The mixture A₅B in a two-dimensional trap, with Gaussian forces

Five bosons A of mass 1 and one particle B of mass 2 move in ℝ², each with p²/2m + ½mx² (ħ = ω = 1). A pair at distance r has V = exp(−r²/2.25) for AA and V = −2 exp(−r²/2.25) for AB. E is the ground-state energy.

Bounds, including those on the pairs' levels, are rounded outwards (lower ones down, upper ones up). The gap and percentages come from the printed numbers.

The total mass is 5 + 2 = 7. Post's identity makes H − 1 a sum of pair terms ½wp² + ½kr² + V, with k = mm′/7 and w = (m + m′)²/(7mm′). Bazley's projection certifies their levels.
pair | number | k | w | √(wk) | first order | level ≥
AA | 10 | 1/7 | 4/7 | 0.2857 | 0.2857 + 0.5294 | 0.6758
AB | 5 | 2/7 | 9/14 | 0.4286 | 0.4286 − 1.2000 | −0.9687
So E ≥ 1 + 10 × 0.6758 − 5 × 0.9687 = 2.9145.

The internal kinetic energy of A₅ can be reshared, since any normalized mix of pᵢ − P/N, pⱼ − P′/N′ and two species' relative momentum is conjugate to r, with P and P′ their total momenta. A share s from N bosons of total mass M gives like pairs w = 4s/M, and n unlike pairs √w = Σ√(s(N − 1)²/Mn) + √((M + M′)²/7MM′n). A gives 0.25 (was 5/7) to AA and 0.75 (was 2/7) to AB (0.22 s to optimize).
pair | w, rounded down | √(wk) | first order | level ≥
AA | 0.25 × 4/5 ≥ 0.20000 | 0.1690 | 0.1690 + 0.6554 | 0.5978
AB | [√(0.75 × 16/25) + √(7/50)]² ≥ 1.1384 | 0.5703 | 0.5703 − 1.0598 | −0.6775
Now E ≥ 1 + 10 × 0.5978 − 5 × 0.6775 = 3.5905.

From above take exp(−½Σar²), with a = 0.058 for AA and 0.53 for AB. A pair has ⟨r²⟩ = R and ⟨exp(−r²/2.25)⟩ = (1 + R/2.25)^(−1), where R is its resistance in a network of conductances a. Modes within A have stiffness 5 × 0.058 + 1 × 0.53 = 0.82. Energies are rounded up.
pair | R | (1/2)a(1/m + 1/m′) | (1/2)kR | ⟨V⟩ | all such pairs
AA | 2/0.82 ≈ 2.439 | 0.0580 | 0.1743 | 0.4799 | 7.1220
AB | (4/5)/0.82 + 1/2.650 ≈ 1.353 | 0.3975 | 0.1933 | −1.2489 | −3.2905
With the centre of mass, E ≤ 4.8315.

So 3.5905 ≤ E ≤ 4.8315. The gap 1.2410 is 11% of the trial state's Σ|⟨V⟩| = 11.0, and resharing closed 35% of Post's. Gaussians of the unrounded widths overshoot the reshared levels by totals of 0.9740 for AA and 0.2130 for AB, leaving 0.0540 for the trial state's extra kinetic energy and rounding. Attraction wins, as E is below the free 6.

Changing only AB gives:
V for AB | A's share to AB | Post | reshared | upper
2 exp(−r²/2.25) | 0.3 | 14.049 | 14.049 | 15.038
−exp(−r²/2.25) | 0.66 | 6.604 | 6.937 | 7.828
−4 exp(−r²/2.25) | 0.84 | −5.049 | −3.686 | −1.826